Raising a lower bound a few Pauli strings at a time: one C–H σ bond and one lone pair of thioformamide with its C–H6 bond stretched to 2.15 Å

Thioformamide (CH₃NS, SMILES NC=S), with its C–H6 bond stretched from 1.09 to 2.15 Å. We keep 4 electrons in 3 atom-centred combinations of RHF/cc-pVDZ orbitals, and freeze the other 28. They are 1 = sp(C→H6), 2 = s(H6), 3 = p(S).

Let a_p and b_p remove an up and a down electron from orbital p, and E_pq = a_p†a_q + b_p†b_q. Then H = Σ h_pq E_pq + ½ Σ (pq|rs) (E_pq E_rs − δ_qr E_ps) is defined by these rounded integrals, with h_pq = h_qp and (pq|rs) = (qp|rs) = (rs|pq). Any others are set to zero. That can drop small repulsion integrals, apart from their mean field, which we add to h. With that and the rounding, this H is only a model of the active space. Energies are in millihartree.
h11 = −1350, h22 = −1106, h33 = −1211, h12 = −92, h13 = 80, h23 = −8
(11|11) = 648, (11|22) = 295, (11|33) = 269, (22|22) = 609, (22|33) = 166, (33|33) = 465
(12|12) = 8, (13|13) = 6
(11|12) = −16, (11|13) = 11, (22|12) = −7, (22|13) = 7, (22|23) = −11, (33|12) = −4, (33|13) = −9, (33|23) = −2

Number the spin orbitals so that c_p = a_p and c_(p+3) = b_p. The Jordan–Wigner transformation gives each a qubit, with c_j = Z_1⋯Z_(j−1)(X_j + iY_j)/2, so that its occupation is (1 − Z_j)/2. Then H is the average of this sum and its image under the exchange of up and down, j ↔ j + 3:
−2513.5 + 469 Z1 + 344.5 Z2 + 546.5 Z3 − 107.5 Y1Y2 − 107.5 X1X2 − 14.5 Y2Y3 − 14.5 X2X3 + 143.5 Z1Z2 + 131.5 Z1Z3 + 162 Z1Z4 + 147.5 Z1Z5 + 134.5 Z1Z6 − 3.5 Y1Y3 − 3.5 X1X3 + 83 Z2Z3 + 152.25 Z2Z5 + 83 Z2Z6 + 116.25 Z3Z6 + 88 Y1Z2Y3 + 88 X1Z2X3 + 8 Y1Y2Z4 + 8 X1X2Z4 + 2 Y1Y2Z3 + 3.5 Y1Y2Z5 + 2 Y1Y2Z6 + 2 X1X2Z3 + 3.5 X1X2Z5 + 2 X1X2Z6 + 5.5 Y2Y3Z5 + 5.5 X2X3Z5 + Y2Y3Z6 + X2X3Z6 − 5.5 Y1Z2Y3Z4 − 5.5 X1Z2X3Z4 + 2 Y1Y2Y4Y5 + 4 Y1Y2X4X5 − 3.5 Y1Z2Y3Z5 + 4.5 Y1Z2Y3Z6 + 2 X1X2X4X5 − 3.5 X1Z2X3Z5 + 4.5 X1Z2X3Z6 + 1.5 Y1Z2Y3Y4Z5Y6 + 3 Y1Z2Y3X4Z5X6 + 1.5 X1Z2X3X4Z5X6

E₀ is the lowest energy of this finite-basis H for N↑ = 2 up and N↓ = 2 down electrons. ⟨H⟩ is linear in the moments, the expectation values of Pauli strings. As H is real, we can take the state to be real. Then strings with an odd number of Y's have moment zero, and so do those that change N↑ by an odd number. We also average the state over the exchange, so that images have the same moment. Minimizing ⟨H⟩ over all values of the moments that meet a chosen set of necessary conditions is a semidefinite program, and gives a lower bound (the moment or sum-of-squares hierarchy, or bootstrap).

The conditions that we impose are:
- Box bounds: every moment is within ±1.
- The square O†O has ⟨O†O⟩ ≥ 0 for every real combination O of the operators in a chosen basis, so that their moment matrix ⟨A†B⟩ is positive semidefinite. The basis can hold 1 and any string that is quadratic in the fermions: a single Z, or X or Y on each of two qubits with Z's between them, times i if it has one Y. The matrix has two blocks: mixed, for those that change N↑ by one, and same-spin, for the others. A moment enters the program when it first appears in H or in a condition, so a larger basis can bring new unknowns. So we test a candidate on the known part of its matrix, leaving out the operators whose products with it are new moments.
- Sum rules: ⟨(2N↑ − 4)P⟩ = ⟨(2N↓ − 4)P⟩ = 0 for every operator P that the basis can hold, where 2N↑ = 3 − Z1 − Z2 − Z3 and 2N↓ = 3 − Z4 − Z5 − Z6.

This H is small enough to diagonalize, so we do that first. To make a trial state, we take the main kets of the exact lowest state, and optimize and round their amplitudes. This trial state, which we don't normalize, gives an upper bound. Its kets give the qubits in order, with Z = 1 on 0 and Z = −1 on 1.
ψ = 100|011101⟩ + 100|101011⟩ + 52|101101⟩ + 51|011011⟩ + 41|101110⟩ + 41|110101⟩ + 28|011110⟩ + 28|110011⟩ + 8|110110⟩
Its energy is U ≈ −3402.903. By the gap we mean U minus the lower bound, and by a gain or loss a rise or fall of the lower bound. We also use E₀ to judge our progress and decide when to stop.

We start with these operators in the basis:
Block same-spin: all but iY4X5, Y4Y5, iY4Z5X6, Y4Z5Y6, X4X5, iX4Y5, X4Z5X6, iX4Z5Y6, iY5X6, Y5Y6, X5X6 and iX5Y6
The bound is then −3436.0.

At each step we look for single operators or small groups that would rule out the current minimizer, and shortlist them, mainly by cheap estimates that use ψ. We try each candidate by solving again, and keep the one that raises the bound most per operator. Those that we show or work through are picked afterwards: the winner, and a sample that favours large gains and violations. Choices are made before rounding, and ties or very near ties are broken arbitrarily. Gains, losses and computed bounds follow from the rounded gaps, so a very small gain or loss shows as zero. Moments, matrix entries, weights and other diagnostics are each rounded from unrounded values, so they can disagree in the last digits, or show as zero when small. Numbers are computed in floating point unless they are called proved. Proved bounds are rounded outwards, and the windows between them come from the printed numbers. By the minimizer we mean the optimal moments, taken near their analytic centre if they aren't unique.

The dual solution is a certificate: it writes ⟨H⟩ as the bound plus nonnegative terms, such as weighted squares. A term's slack is its value in ψ, so the slacks add up to the gap and show where the bound, or ψ, falls short. In a tight certificate, an operator's square can therefore have a large weight only if the operator nearly annihilates ψ. A certificate's split into squares isn't unique, so squares that we quote in different places can come from different splits. In tables, O combines the new operators, and perhaps some already in the basis, so that its square has a negative average at the minimizer.

Step 1. The gap is 33.1. We try 22 candidates, and show 6.
Terms with most slack, taking at most one from each block: the square of Z1 + 0.93 Z2 + 0.54 Z4 + 0.51 Z5 + … with weight 118 has 11; 4.0(1 + ⟨Y1Y2X4X5⟩) has 7; 2.0(1 + ⟨Y1Y2Y4Y5⟩) has 3.7.
The off-diagonal moments that lower the minimizer's energy most, relative to ψ, are ⟨Y1Y2X4X5⟩ = −1 (0.84 in ψ; coefficient 4 in ⟨H⟩, counting every term with this moment), ⟨Y1Y2Y4Y5⟩ = −1 (0.84 in ψ; coefficient 2 in ⟨H⟩), ⟨X1X2X4X5⟩ = −1 (0.84 in ψ; coefficient 2 in ⟨H⟩) and ⟨Y1Z2Y3X4Z5X6⟩ = −1 (0.08 in ψ; coefficient 3 in ⟨H⟩).
add | O | ⟨O†O⟩ | in ψ | gain
Y4Y5 | Y1Y2 + Y4Y5 − 0.9 | −1.8 | 1.8 | 7.0
Y4Z5Y6 | Y4Z5Y6 + 0.7 Y1Z2Y3 + 0.7 X1Z2X3 + 0.6 | −1.5 | 1.5 | 5.8
X4X5 | Y1Y2 + X4X5 − 0.9 | −1.8 | 1.8 | 7.0
X4Z5X6 | X4Z5X6 + 0.7 Y1Z2Y3 + 0.7 X1Z2X3 + 0.6 | −1.5 | 1.5 | 5.8
iY1Z2Z3Z4X5, iX2Z3Y4, X2Z3Z4X5 | iY1Z2Z3Z4X5 + iX2Z3Y4 − 0.9 X2Z3Z4X5 | −1.8 | 1.8 | 4.1
X1Z2Z3X4, iY2Z3X4, Y2Z3Z4Y5 | X1Z2Z3X4 − Y2Z3Z4Y5 − 0.9 iY2Z3X4 | −1.8 | 1.8 | 4.1
We keep Y4Y5.

Step 2. The gap is 26.05. We try 22 candidates, and show 10.
(a) The minimizer has ⟨Y1Z2Y3Y4Z5Y6⟩ = −1 (0.08 in ψ; coefficient 1.5 in ⟨H⟩), ⟨Y1Z2Y3X4Z5X6⟩ = −1 (0.08 in ψ; coefficient 3 in ⟨H⟩), ⟨Z1Z3⟩ = −0.11, ⟨Y1Z2Y3⟩ = −0.40 and ⟨X1Z2X3⟩ = −0.40. For O = Y4Z5Y6 + 0.7 Y1Z2Y3 + 0.7 X1Z2X3 + 0.6,
⟨O†O⟩ = 2.34 + 1.4⟨Y1Z2Y3Y4Z5Y6⟩ + 1.4⟨Y1Z2Y3X4Z5X6⟩ + 2.04⟨Y1Z2Y3⟩ − 0.98⟨Z1Z3⟩ + 0.84⟨X1Z2X3⟩ = 2.34 − 1.40 − 1.40 − 0.82 + 0.11 − 0.34 = −1.51, against 1.5 in ψ.
Adding Y4Z5Y6 would bring in the new moments ⟨Y1Z2Y3X4X5⟩, ⟨Y1Z2Y3Y5Y6⟩ and ⟨Y1Z2Y3X5X6⟩. It gains 6.08.
(b) The minimizer has ⟨X1X2X4X5⟩ = −1 (0.84 in ψ; coefficient 2 in ⟨H⟩) and ⟨X1X2⟩ = 0.70. For O = X1X2 + X4X5 − 0.9,
⟨O†O⟩ = 2.81 + 2⟨X1X2X4X5⟩ − 3.6⟨X1X2⟩ = 2.81 − 2.00 − 2.52 = −1.71, against 1.8 in ψ.
Adding X4X5 would bring in 4 new moments. It gains 2.64.
Gains from other candidates: iY4Z5X6 → 0.38; iY4Z5X6 and iX4Z5Y6 → 4.26; Y4Z5Y6 and X4Z5X6 → 9.04; iX4Y5 → 0.28; X4Z5X6 → 5.90; iX5Y6 → 0.24; Y1Z2Z3Y4, iY3Z4Z5X6 and X3Z4Z5X6 → 0.99; iX1Z2Z3Y4, Y2Z3Y4 and iY2Z3Z4X5 → 1.95.
We keep Y4Z5Y6. The new certificate has Y4Z5Y6 in the square of Z1 + 0.87 Z2 + 0.58 Z4 − 0.2 Y4Z5Y6 − 0.13 X1Z2X3 + …, with weight 58, and its cross terms with Y4Z5Y6 supply all of the coefficient 3 of ⟨Y1Z2Y3X4Z5X6⟩ in ⟨H⟩.

Step 3. The gap is 19.97. We try 22 candidates, and show 8.
Terms with most slack: the square of Z1 + 0.87 Z2 + 0.57 Z5 + 0.57 Z4 + … with weight 111 has 9; 2.0(1 + ⟨X1X2X4X5⟩) has 3.7.
Off the diagonal, the energy is lowered most by ⟨X1X2X4X5⟩ = −1 (0.84 in ψ; coefficient 2 in ⟨H⟩), ⟨Y1Y2X4X5⟩ = 0.11 (0.84 in ψ; coefficient 4 in ⟨H⟩) and ⟨X1Z2X3X4Z5X6⟩ = −1 (0.08 in ψ; coefficient 1.5 in ⟨H⟩).
The minimizer has ⟨X1Z2X3X4Z5X6⟩ = −1 (0.08 in ψ; coefficient 1.5 in ⟨H⟩) and ⟨Z3⟩ = −0.74. For O = iY3Z4Z5X6 + 0.8 iX1Z2Z3Y4 + 0.6 Y3Z4Z5Y6,
⟨O†O⟩ = 2 + 1.6⟨X1Z2X3X4Z5X6⟩ + 1.2⟨Z3⟩ = 2.00 − 1.60 − 0.89 = −0.49, against 1.1 in ψ.
Adding iX1Z2Z3Y4, iY3Z4Z5X6 and Y3Z4Z5Y6 gains 0.49.
Other candidates:
add | O | ⟨O†O⟩ | in ψ | gain
X4Z5X6 | X1Z2X3 + 0.8 X4Z5X6 − 0.5 iX1Z2Y3 + 0.5 | −0.91 | 0.75 | 2.96
X4X5 | X1X2 + X4X5 − 0.9 | −1.7 | 1.8 | 2.96
iX1Z2Z3Y4, X1Z2Z3Z4X5, Y2Z3Y4 | X1Z2Z3Z4X5 − Y2Z3Y4 − 0.9 iX1Z2Z3Y4 | −1.7 | 1.8 | 1.92
iX1Z2Z3Y4, X1Z2Z3Z4X5, iY2Z3Z4X5 | iX1Z2Z3Y4 + iY2Z3Z4X5 − 0.9 X1Z2Z3Z4X5 | −1.7 | 1.8 | 1.92
iX1Z2Z3Y4, X1Z2Z3Z4Z5X6, Y3Y4 | X1Z2Z3Z4Z5X6 − Y3Y4 + 0.6 iX1Z2Z3Y4 | −0.59 | 1.6 | 0.46
iX1Z2Z3Y4, Y2Z3Y4, iY2Z3Z4X5 | iX1Z2Z3Y4 + iY2Z3Z4X5 + 0.9 Y2Z3Y4 | −1.7 | 1.8 | 1.92
iX1Z2Z3Y4, iY3Z4Z5X6, X3Z4Z5X6 | iY3Z4Z5X6 + 0.8 iX1Z2Z3Y4 − 0.6 X3Z4Z5X6 | −0.49 | 1.1 | 0.49
We keep X4Z5X6. The new certificate has X4Z5X6 in the square of Z1 + 0.94 Z2 + 0.8 Z5 − 0.22 X4Z5X6 + …, with weight 37.

If a square averages to −v at the minimizer, forcing it up to zero should raise the bound by about kv²/2, where k is its stiffness. A new operator often gains more than that, since it allows other squares too. One extra solve gives the stiffness of every square: 1/k = gᵀ(∇²Φ)⁻¹g, where g is the gradient of that average with respect to the independent moments, and Φ = −μ Σ log det is the interior-point solver's barrier, summed over the blocks and scalar inequalities, at the central path's point with μ = gap/200. These estimates can be a poor guide, so we leave them out at steps where box bounds account for much of the gap.

Step 4. The gap is 17.01. We try 22 candidates, and show 6.
The minimizer has ⟨X1X2X4X5⟩ = −1 (0.84 in ψ; coefficient 2 in ⟨H⟩) and ⟨X1Z2X3⟩ = −0.39. For O = X1Z2Z3Z4X5 − 0.9 Y2Z3Y4 + 0.4 iY3Z4X5,
⟨O†O⟩ = 1.97 + 1.8⟨X1X2X4X5⟩ + 0.8⟨X1Z2X3⟩ = 1.970 − 1.800 − 0.312 = −0.142, against 3.2 in ψ.
Adding X1Z2Z3Z4X5, Y2Z3Y4 and iY3Z4X5 would give the enlarged matrix the lowest eigenvalue −0.074, whose eigenvector's square has stiffness 56, which suggests a gain of 0.15. They gain 0.16.
Other candidates:
add | lowest eigenvector of the enlarged matrix | eigenvalue −v | eigenvector's square in ψ | k | kv²/2 | gain
iY4Z5X6, iX4Y5, iX4Z5Y6 | 0.4 Z4 + 0.3 iY4Z5X6 − 0.3 iX4Z5Y6 + 0.3 Z1 + … | −0.080 | 0.15 | 110 | 0.35 | 1.26
X4X5 | 0.7 X1X2 + 0.6 X4X5 + 0.2 Z6 − 0.2 + … | −0.84 | 0.43 | 52 | 18 | 2.48
iX4Y5 | 0.5 Y4Y5 + 0.4 iX4Y5 + 0.3 Z4 − 0.3 + … | −0.031 | 0.34 | 270 | 0.13 | 0.17
X1Z2Z3Z4X5, Y2Z3Y4, iY2Z3Z4X5 | 0.6 X1Z2Z3Z4X5 − 0.6 Y2Z3Y4 − 0.5 iY2Z3Z4X5 | −0.60 | 0.65 | 78 | 14 | 1.91
X1Z2Z3Z4X5, Y2Z3Y4, iY2Z3Z4Z5X6 | 0.7 Y2Z3Y4 − 0.7 X1Z2Z3Z4X5 − 0.3 iY2Z3Z4Z5X6 | −0.074 | 1.6 | 56 | 0.15 | 0.16
We keep X4X5.

Step 5. The gap is 14.53. We try 18 candidates, and show 7.
Off the diagonal, the energy is lowered most by ⟨Y1Y2X4X5⟩ = 0.13 (0.84 in ψ; coefficient 4 in ⟨H⟩), ⟨Y1Y2Y4Y5⟩ = 0.13 (0.84 in ψ; coefficient 2 in ⟨H⟩), ⟨X1X2X4X5⟩ = 0.13 (0.84 in ψ; coefficient 2 in ⟨H⟩) and ⟨Y1Z2Y3⟩ = −0.392 (−0.380 in ψ; coefficient 88 in ⟨H⟩).
add | eigenvector | −v | in ψ | k | kv²/2 | gain
iY4Z5X6 | 0.6 iY4Z5X6 + 0.5 Y4Z5Y6 + 0.3 Z4 + 0.2 Z1 + … | −0.046 | 0.12 | 23 | 0.02 | 0.02
iY4Z5X6, iX4Y5, iX4Z5Y6 | 0.4 Z4 − 0.3 iX4Z5Y6 + 0.3 iY4Z5X6 + 0.3 Z1 + … | −0.076 | 0.14 | 110 | 0.32 | 1.09
iX4Y5 | 0.5 iX4Y5 + 0.5 Y4Y5 − 0.3 Z5 + 0.3 Z4 + … | −0.014 | 0.28 | 220 | 0.02 | 0.03
iX4Z5Y6, iY5X6, iX5Y6 | 0.5 X4Z5X6 − 0.4 iX4Z5Y6 + 0.3 Y1Z2Y3 + 0.3 X1Z2X3 + … | −0.073 | 0.22 | 36 | 0.10 | 0.38
iY5X6, iX5Y6 | 0.3 Y4Y5 + 0.3 X4X5 + 0.3 Y4Z5Y6 + 0.3 X4Z5X6 + … | −0.035 | 0.47 | 100 | 0.06 | 0.06
Y5Y6 | 0.4 Z1 + 0.3 Y5Y6 + 0.3 Y1Z2Y3 + 0.3 X1Z2X3 + … | −0.068 | 0.19 | 150 | 0.35 | 1.02
X5X6 | 0.4 Z1 + 0.3 X5X6 + 0.3 Y1Z2Y3 + 0.3 X1Z2X3 + … | −0.068 | 0.19 | 150 | 0.35 | 1.02
We keep Y5Y6.

Step 6. The gap is 13.51. We try 8 candidates, and show 4.
Terms with most slack: the square of Z1 + 0.87 Z2 + 0.68 Z5 + 0.67 Z4 + … with weight 85 has 7.4.
Gains from some candidates: iX4Z5Y6 → 0.08; iY5X6 → 0.07; X5X6 → 0.13; iX5Y6 → 0.03.
A larger group can help where its members can't. So when progress is slow, we may also add many of a block's operators at once, and repeatedly drop those that the certificate needs least. Of the groups along the way that are small enough for one step (never over 14) and keep over 15% of the gain that the pruning starts with, we take the one that gains most per operator. Blocks that lack fewer than four operators are left out. A dash means that the operators added gain too little to be worth pruning, or that pruning left no such group.
block | missing operators | gain from all | group left by pruning | its gain | per operator
same-spin | 7 | 0.13 | – | – | –
mixed | 36 | 13.50 | iY3Z4Z5X6, Y3Z4Z5Y6, X3Z4Z5X6, iX3Z4Z5Y6 | 7.27 | 1.82
We keep iY3Z4Z5X6, Y3Z4Z5Y6, X3Z4Z5X6 and iX3Z4Z5Y6.

Step 7. The gap is 6.24. We try 28 candidates, and show 10.
Terms with most slack: the square of Z1 + 0.66 Y1Y2 + 0.63 iX1Y2 − 0.77 + … with weight 10 has 4.3.
Off the diagonal, the energy is lowered most by ⟨Y1Y2X4X5⟩ = 0.21 (0.84 in ψ; coefficient 4 in ⟨H⟩), ⟨Y1Z2Y3⟩ = −0.403 (−0.380 in ψ; coefficient 88 in ⟨H⟩) and ⟨X1Z2X3⟩ = −0.403 (−0.380 in ψ; coefficient 88 in ⟨H⟩).
add | eigenvector | −v | in ψ | k | kv²/2 | gain
iX4Y5 | 0.3 Y4Y5 + 0.3 Z4 + 0.3 iX4Y5 − 0.5 + … | −0.00016 | 0.44 | 2200 | <0.01 | 0.00
X5X6 | 0.4 Y2Y3 + 0.3 Y4Y5 + 0.1 X5X6 − 0.5 + … | −0.00041 | 0.39 | 1200 | <0.01 | 0.00
Y1Z2Z3Z4Z5Y6, iX1Z2Z3Z4Z5Y6 | 0.6 Y3Z4Z5Y6 + 0.6 iX3Z4Z5Y6 + 0.3 iY3Z4Z5X6 − 0.3 X3Z4Z5X6 + … | −0.0046 | 0.0024 | 110000 | 1.2 | 0.66
X1Z2Z3Z4Z5X6 | 0.5 iY3Z4Z5X6 − 0.5 X3Z4Z5X6 + 0.5 iX3Z4Z5Y6 + 0.03 X1Z2Z3Z4Z5X6 + … | −0.00042 | 0.0080 | 310000 | 0.03 | 0.03
iY2Z3Z4Z5X6 | 0.5 X3Z4Z5X6 − 0.5 iY3Z4Z5X6 − 0.5 Y3Z4Z5Y6 − 0.04 iY2Z3Z4Z5X6 + … | −0.0010 | 0.0077 | 250000 | 0.13 | 0.09
Y2Z3Z4Z5Y6 | 0.5 iX3Z4Z5Y6 + 0.5 Y3Z4Z5Y6 + 0.5 iY3Z4Z5X6 + 0.04 Y2Z3Z4Z5Y6 + … | −0.0010 | 0.0077 | 250000 | 0.13 | 0.09
X2Z3Z4Z5X6 | 0.5 iY3Z4Z5X6 − 0.5 X3Z4Z5X6 + 0.5 iX3Z4Z5Y6 − 0.04 X2Z3Z4Z5X6 + … | −0.0010 | 0.0077 | 210000 | 0.11 | 0.09
X2Z3Z4Z5X6, iX2Z3Z4Z5Y6 | 0.5 iY3Z4Z5X6 + 0.5 Y3Z4Z5Y6 − 0.5 X3Z4Z5X6 + 0.5 iX3Z4Z5Y6 + … | −0.0068 | 0.0026 | 12000 | 0.28 | 0.59
iY3X4, Y3Y4 | 0.6 iY3Z4Z5X6 + 0.6 Y3Z4Z5Y6 − 0.3 X3Z4Z5X6 + 0.3 iX3Z4Z5Y6 + … | −0.0046 | 0.0024 | 110000 | 1.2 | 0.66
iY3X4, Y3Y4, iY3Z4X5 | 0.6 Y3Z4Z5Y6 + 0.6 iY3Z4Z5X6 − 0.3 X3Z4Z5X6 + 0.3 iX3Z4Z5Y6 + … | −0.0054 | 0.0019 | 100000 | 1.5 | 0.88
We keep Y1Z2Z3Z4Z5Y6 and iX1Z2Z3Z4Z5Y6. The new certificate has Y1Z2Z3Z4Z5Y6 in the square of Y3Z4Z5Y6 + iX3Z4Z5Y6 + 0.43 iY3Z4Z5X6 − 0.26 Y1Z2Z3Z4Z5Y6 + …, with weight 77, and its cross terms with Y1Z2Z3Z4Z5Y6 supply 40 of the coefficient 88 of ⟨Y1Z2Y3⟩ in ⟨H⟩.

Step 8. The gap is 5.58. We try 23 candidates, and show 7.
Gains from some candidates: X5X6 → 0.01; iX5Y6 → 0.01; X1Z2Z3Z4Z5X6, X2Z3Z4Z5X6 and iX2Z3Z4Z5Y6 → 0.39; iY2Z3Z4Z5X6 and Y2Z3Z4Z5Y6 → 0.35; Y2Z3Z4Z5Y6 → 0.22; iX2Z3Z4Z5Y6 → 0.22; iX2Z3Z4Z5Y6, iY3X4 and iY3Z4X5 → 0.30.
We again try pruning whole blocks.
block | missing operators | gain from all | group left by pruning | its gain | per operator
same-spin | 7 | 0.01 | – | – | –
mixed | 30 | 5.57 | Y1Z2Z3Y4, X1Z2Z3X4, iX1Z2Z3Z4Y5, iY2Z3X4, X3X4 | 4.00 | 0.80
We keep Y1Z2Z3Y4, X1Z2Z3X4, iX1Z2Z3Z4Y5, iY2Z3X4 and X3X4.

Step 9. The gap is 1.579. We try 31 candidates, and show 7.
Terms with most slack: the square of X1Z2Z3X4 − 0.56 Y1Z2Z3Y4 − 0.48 iY2Z3X4 + 0.45 X3X4 + … with weight 23 has 0.88; the square of Z1 − 0.75 Z5 − 0.75 Z2 − 0.72 iY1X2 + … with weight 41 has 0.30.
add | eigenvector | −v | in ψ | k | kv²/2 | gain
iY4Z5X6 | 0.5 iY4Z5X6 + 0.5 iY2X3 + 0.4 Y2Y3 + 0.4 Y4Z5Y6 + … | −0.040 | 0.0013 | 310 | 0.25 | 0.258
iY5X6 | 0.5 iY1Z2X3 + 0.5 iY5X6 + 0.4 Y5Y6 + 0.4 Y1Z2Y3 + … | −0.040 | 0.0018 | 300 | 0.24 | 0.245
iY1Z2Z3Z4X5, X2Z3Z4X5 | 0.7 iY1Z2Z3Z4X5 − 0.4 iX1Z2Z3Z4Y5 + 0.4 iX3Z4Z5Y6 − 0.3 iY3Z4Z5X6 + … | −0.040 | 0.023 | 210 | 0.17 | 0.195
iX1Z2Z3Y4 | 0.6 X1Z2Z3X4 − 0.4 Y1Z2Z3Y4 + 0.3 iX1Z2Z3Z4Z5Y6 − 0.1 iX1Z2Z3Y4 + … | −0.010 | 0.0057 | 27000 | 1.4 | 0.614
X1Z2Z3Z4Z5X6 | 0.5 X1Z2Z3X4 − 0.4 X3Z4Z5X6 − 0.4 Y1Z2Z3Y4 + 0.3 X1Z2Z3Z4Z5X6 + … | −0.013 | 0.0071 | 12000 | 1.0 | 0.560
iY2Z3Z4X5 | 0.6 X1Z2Z3X4 − 0.4 Y1Z2Z3Y4 − 0.3 iX1Z2Z3Z4Y5 − 0.08 iY2Z3Z4X5 + … | −0.0056 | 0.0072 | 33000 | 0.52 | 0.348
iY3X4, iX3Z4Y5 | 0.7 X1Z2Z3X4 − 0.4 iX1Z2Z3Z4Y5 − 0.3 iY3Z4Z5X6 − 0.3 Y1Z2Z3Y4 + … | −0.011 | 0.0044 | 4500 | 0.27 | 0.582
We keep iX1Z2Z3Y4.

Step 10. The gap is 0.965. We try 30 candidates, and show 6.
add | eigenvector | −v | in ψ | k | kv²/2 | gain
iX4Z5Y6 | 0.5 iX4Z5Y6 + 0.4 iX2Y3 − 0.4 X4Z5X6 − 0.3 X2X3 + … | −0.020 | 0.0005 | 720 | 0.14 | 0.200
iY5X6 | 0.5 iY1Z2X3 + 0.5 iY5X6 + 0.4 Y5Y6 + 0.4 Y1Z2Y3 + … | −0.029 | 0.0010 | 260 | 0.11 | 0.107
X1Z2Z3Z4X5, iY3Z4X5, X3Z4X5 | 0.5 iY3Z4X5 − 0.5 X3Z4X5 + 0.4 iX3Z4Z5Y6 + 0.4 Y3Z4Z5Y6 + … | −0.017 | 0.0030 | 1100 | 0.16 | 0.244
iY2Z3Z4Z5X6, Y2Z3Z4Z5Y6 | 0.5 X3Z4Z5X6 − 0.4 Y2Z3Z4Z5Y6 − 0.4 iY2Z3Z4Z5X6 − 0.4 iY3Z4Z5X6 + … | −0.019 | 0.0017 | 780 | 0.14 | 0.352
Y2Z3Z4Z5Y6, iX2Z3Z4Z5Y6 | 0.6 iX3Z4Z5Y6 + 0.6 Y3Z4Z5Y6 − 0.3 X3Z4Z5X6 + 0.3 iY3Z4Z5X6 + … | −0.0021 | 0.0012 | 80000 | 0.18 | 0.269
iX2Z3Z4Z5Y6 | 0.7 Y3Z4Z5Y6 + 0.6 iX3Z4Z5Y6 + 0.2 iY3Z4Z5X6 + 0.06 iX2Z3Z4Z5Y6 + … | −0.0011 | 0.0013 | 230000 | 0.14 | 0.152
We keep iX4Z5Y6. To see why iX4Z5Y6 and X4Z5X6 go together, note that iX4Z5Y6|011101⟩ = X4Z5X6|011101⟩. So this ket of ψ is annihilated by iX4Z5Y6 − X4Z5X6. Its square averages to 0.33 in ψ, against 1.0 for iX4Z5Y6 alone. The new certificate has iX4Z5Y6 in the square of iX4Z5Y6 − 0.93 X4Z5X6 − 0.58 Z4 + 0.26 Y1Z2Y3 + …, with weight 20, and its cross terms with iX4Z5Y6 supply 23 of the coefficient 88 of ⟨Y1Z2Y3⟩ in ⟨H⟩.

Step 11. The gap is 0.765. We try 32 candidates.
Terms with most slack: the square of Y3Z4Z5Y6 − 0.77 X1Z2Z3X4 + 0.67 iX3Z4Z5Y6 − 0.52 iX1Z2Z3Z4Z5Y6 + … with weight 41 has 0.35; the square of Z2 + 0.91 Z5 − 0.78 Z1 + 0.75 iY1X2 + … with weight 41 has 0.19.
As a check, we then solve for each operator not yet in block same-spin, with these gains: iY4X5 → 0.000; iY4Z5X6 → 0.000; iX4Y5 → 0.000; iY5X6 → 0.001; X5X6 → 0.011; iX5Y6 → 0.000.
And for each not yet in block mixed: iY1Z2Z3X4 → 0.055; iY1Z2Z3Z4X5 → 0.002; Y1Z2Z3Z4Y5 → 0.001; iY1Z2Z3Z4Z5X6 → 0.151; X1Z2Z3Z4X5 → 0.196; X1Z2Z3Z4Z5X6 → 0.019; Y2Z3Y4 → 0.195; iY2Z3Z4X5 → 0.007; Y2Z3Z4Y5 → 0.000; iY2Z3Z4Z5X6 → 0.068; Y2Z3Z4Z5Y6 → 0.090; X2Z3X4 → 0.107; iX2Z3Y4 → 0.015; X2Z3Z4X5 → 0.000; iX2Z3Z4Y5 → 0.000; X2Z3Z4Z5X6 → 0.038; iX2Z3Z4Z5Y6 → 0.047; iY3X4 → 0.185; Y3Y4 → 0.032; iY3Z4X5 → 0.000; Y3Z4Y5 → 0.000; iX3Y4 → 0.080; X3Z4X5 → 0.080; iX3Z4Y5 → 0.144.
The best of these is also the best of our candidates. We keep X1Z2Z3Z4X5.

With 19 operators added, the bound is −3403.472 and the gap is 0.569. We stop here to keep the program small.

Gains from completing one block: same-spin → 0.023; mixed → 0.560.
Putting every allowed operator into the basis would leave a gap of 0.009.

To see which of the first 10 choices still matter, we take each out of the final basis in turn:
operators | gain when added | loss if removed now
Y4Y5 | 7.0 | 3.69
Y4Z5Y6 | 6.08 | 0.312
X4Z5X6 | 2.96 | 0.105
X4X5 | 2.48 | 3.57
Y5Y6 | 1.02 | 0.141
iY3Z4Z5X6, Y3Z4Z5Y6, X3Z4Z5X6, iX3Z4Z5Y6 | 7.27 | 9.71
Y1Z2Z3Z4Z5Y6, iX1Z2Z3Z4Z5Y6 | 0.66 | 2.034
Y1Z2Z3Y4, X1Z2Z3X4, iX1Z2Z3Z4Y5, iY2Z3X4, X3X4 | 4.00 | 4.78
iX1Z2Z3Y4 | 0.614 | 0.421
iX4Z5Y6 | 0.200 | 0.396

The sum-of-squares certificate for the conditions that we chose, rounded to rational numbers and verified in exact arithmetic, proves E₀ ≥ −3403.473. These are some of its main squares:
weight | operator | slack
52 | Y3Z4Z5Y6 + 0.88 iX3Z4Z5Y6 + 0.63 iY3Z4Z5X6 − 0.54 X3Z4Z5X6 + … | 0.09
50 | iX1Y2 + 0.91 Z1 − 0.86 Z5 − 0.85 iX1Z2Y3 + … | 0.18
26 | X1Z2Z3X4 − 0.83 X3Z4Z5X6 − 0.59 Y1Z2Z3Y4 + 0.52 iY3Z4Z5X6 + … | 0.25
24 | iX2Y3 − 0.9 X2X3 + 0.74 Z2 − 0.65 iX1Z2Y3 + … | 0.05
4.6 | iX4Z5Y6 − 0.9 X4Z5X6 − 0.85 iX1Z2Y3 + 0.77 X1Z2X3 + … | 0.01
Note that Y3Z4Z5Y6|011101⟩ = −iX3Z4Z5Y6|011101⟩. So this ket of ψ is annihilated by Y3Z4Z5Y6 + iX3Z4Z5Y6. Its square averages to 0.33 in ψ, against 1.0 for Y3Z4Z5Y6 alone.
Note that X3Z4Z5X6|011101⟩ = iY3Z4Z5X6|011101⟩. So this ket of ψ is annihilated by X3Z4Z5X6 − iY3Z4Z5X6. Its square averages to 0.33 in ψ, against 1.0 for X3Z4Z5X6 alone.
Note that iX2Y3|011101⟩ = X2X3|011101⟩. So this ket of ψ is annihilated by iX2Y3 − X2X3. Its square averages to 0.33 in ψ, against 1.0 for iX2Y3 alone.

With the trial state, we have proved −3403.473 ≤ E₀ ≤ −3402.902, a window of 0.571. Our earlier diagonalization gave E₀ ≈ −3402.912, so the lower bound is off by 0.561 and the upper by 0.010.